Single positivity conditions for spinless fermions on a graph of seven sites and eight bonds

The c are fermion operators, and n = c†c. There are N particles. Enclose the lowest eigenvalue E₀ of
  H = 4n₁n₂ + 4n₁n₃ + 4n₂n₃ + 4n₃n₄ + 4n₄n₅ + 4n₄n₆ + 4n₄n₇ + 4n₆n₇ + (c†₁c₂ − c†₁c₃ − c†₂c₃ − c†₃c₄ + c†₄c₅ − c†₄c₆ − c†₄c₇ − c†₆c₇ + h.c.); N = 3

Bounds are rounded outwards (lower ones down, upper ones up). Percentages come from the rounded numbers as printed.

H is unchanged by complex conjugation and the site permutations (1 2) and (6 7). Average the ground state over the group that these generate, and write ≃ between operators that then have equal means. Then H ≃ 2c†₁c₂ − 4c†₁c₃ − 2c†₃c₄ + 2c†₄c₅ − 4c†₄c₆ − 2c†₆c₇ + 4n₁n₂ + 8n₁n₃ + 4n₃n₄ + 4n₄n₅ + 8n₄n₆ + 4n₆n₇. The aim is to write this as a constant plus positive multiples of operators P with ⟨P⟩ ≥ 0. Below, |A|² is A†A. The standard conditions D, Q and G are A†A for A made of cc, c†c† and c†c, while T1 and T2 are A†A + AA† for ccc and c†cc.

With inequalities on single sites and bonds, the operators are
  P₁ = 3 − Σn ≃ 3 − 2n₁ − n₃ − n₄ − n₅ − 2n₆ (mean 0)
  P₂ = n₁n₂ (D)
  P₃ = (1 − n₁)(1 − n₂) = 1 − n₁ − n₂ + n₁n₂ ≃ 1 − 2n₁ + n₁n₂ (Q)
  P₄ = |n₁(1 − n₂) + c†₁c₂|² = n₁ + n₂ − 2n₁n₂ + (c†₁c₂ + h.c.) ≃ 2n₁ + 2c†₁c₂ − 2n₁n₂
  P₅ = n₁n₃ (D)
  P₆ = |n₁(1 − n₃) − c†₁c₃|² = n₁ + n₃ − 2n₁n₃ − (c†₁c₃ + h.c.) ≃ n₁ + n₃ − 2c†₁c₃ − 2n₁n₃
  P₇ = n₃n₄ (D)
  P₈ = (1 − n₃)(1 − n₄) = 1 − n₃ − n₄ + n₃n₄ (Q)
  P₉ = |n₃(1 − n₄) − c†₃c₄|² = n₃ + n₄ − 2n₃n₄ − (c†₃c₄ + h.c.) ≃ n₃ + n₄ − 2c†₃c₄ − 2n₃n₄
  P₁₀ = n₄n₅ (D)
  P₁₁ = |n₄(1 − n₅) + c†₄c₅|² = n₄ + n₅ − 2n₄n₅ + (c†₄c₅ + h.c.) ≃ n₄ + n₅ + 2c†₄c₅ − 2n₄n₅
  P₁₂ = |n₄(1 − n₅) + 2c†₄c₅|² = n₄ + 4n₅ − 5n₄n₅ + (2c†₄c₅ + h.c.) ≃ n₄ + 4n₅ + 4c†₄c₅ − 5n₄n₅
  P₁₃ = n₄n₆ (D)
  P₁₄ = (1 − n₄)(1 − n₆) = 1 − n₄ − n₆ + n₄n₆ (Q)
  P₁₅ = |n₄(1 − n₆) − c†₄c₆|² = n₄ + n₆ − 2n₄n₆ − (c†₄c₆ + h.c.) ≃ n₄ + n₆ − 2c†₄c₆ − 2n₄n₆
  P₁₆ = n₆n₇ (D)
  P₁₇ = |n₆(1 − n₇) − c†₆c₇|² = n₆ + n₇ − 2n₆n₇ − (c†₆c₇ + h.c.) ≃ 2n₆ − 2c†₆c₇ − 2n₆n₇
Then 3H ≃ 5P₁ + 17P₂ + P₃ + 3P₄ + 36P₅ + 6P₆ + 14P₇ + 4P₈ + 3P₉ + 19P₁₀ + P₁₁ + P₁₂ + 34P₁₃ + 2P₁₄ + 6P₁₅ + 18P₁₆ + 3P₁₇ − 22, so E₀ ≥ −22/3 ≥ −7.3334.

Allowing triangles too, the new operators are
  P₁₈ = Σn − 3 ≃ −3 + 2n₁ + n₃ + n₄ + n₅ + 2n₆ (mean 0)
  P₁₉ = |n₃(1 − n₄) − 2c†₃c₄|² = n₃ + 4n₄ − 5n₃n₄ − (2c†₃c₄ + h.c.) ≃ n₃ + 4n₄ − 4c†₃c₄ − 5n₃n₄
  P₂₀ = (1 − n₄)(1 − n₅) = 1 − n₄ − n₅ + n₄n₅ (Q)
  P₂₁ = |2n₄(1 − n₅) + c†₄c₅|² = 4n₄ + n₅ − 5n₄n₅ + (2c†₄c₅ + h.c.) ≃ 4n₄ + n₅ + 4c†₄c₅ − 5n₄n₅
  P₂₂ = |c₁ + c₂ − c₃|² = n₁ + n₂ + n₃ + (c†₁c₂ − c†₁c₃ − c†₂c₃ + h.c.) ≃ 2n₁ + n₃ + 2c†₁c₂ − 4c†₁c₃
  P₂₃ = n₁n₂n₃ + (1 − n₁)(1 − n₂)(1 − n₃) = 1 − n₁ − n₂ − n₃ + n₁n₂ + n₁n₃ + n₂n₃ ≃ 1 − 2n₁ − n₃ + n₁n₂ + 2n₁n₃ (T1)
  P₂₄ = |c†₄ + c†₆ + c†₇|² = 3 − n₄ − n₆ − n₇ − (c†₄c₆ + c†₄c₇ + c†₆c₇ + h.c.) ≃ 3 − n₄ − 2n₆ − 4c†₄c₆ − 2c†₆c₇
  P₂₅ = n₄n₆n₇ + (1 − n₄)(1 − n₆)(1 − n₇) = 1 − n₄ − n₆ − n₇ + n₄n₆ + n₄n₇ + n₆n₇ ≃ 1 − n₄ − 2n₆ + 2n₄n₆ + n₆n₇ (T1)
Then 2H ≃ 12P₇ + P₈ + 6P₁₀ + 8P₁₃ + 4P₁₆ + 6P₁₈ + P₁₉ + 7P₂₀ + P₂₁ + 2P₂₂ + 8P₂₃ + 2P₂₄ + 4P₂₅ − 8, so E₀ ≥ −4.

For an upper bound, take the product (unnormalized; a ket lists its sites' occupations, and its own creation operators stand in the order of those sites):
  |100⟩ − |010⟩ on sites 1, 2 and 3, with ⟨c†₁c₂⟩ = −1/2, ⟨c†₁c₃⟩ = ⟨c†₂c₃⟩ = ⟨n₁n₂⟩ = ⟨n₁n₃⟩ = ⟨n₂n₃⟩ = ⟨n₃⟩ = 0
  2|1100⟩ + |1010⟩ + |1001⟩ − 5|0110⟩ − 5|0101⟩ on sites 4, 5, 6 and 7, with ⟨c†₄c₅⟩ = −5/28, ⟨c†₄c₆⟩ = ⟨c†₄c₇⟩ = 5/28, ⟨c†₆c₇⟩ = 13/28, ⟨n₄⟩ = 3/28, ⟨n₄n₅⟩ = 1/14, ⟨n₄n₆⟩ = ⟨n₄n₇⟩ = 1/56, ⟨n₆n₇⟩ = 0
The blocks are created one after another. Between two of them, hopping has mean 0, and densities are independent. This gives 2·(−1/2) + 2·(−5/28) − 4·(5/28) − 2·(13/28) = −3 from the hopping and 4·(1/14) + 8·(1/56) = 3/7 from the interaction. So ⟨H⟩ = −18/7 ≤ −2.5714.

Hence −4 ≤ E₀ ≤ −2.5714, a gap of 48% of the energy that the trial state gains by hopping (3). Numerically (uncertified) E₀ ≈ −2.5990, so the lower bound has 98% of the slack.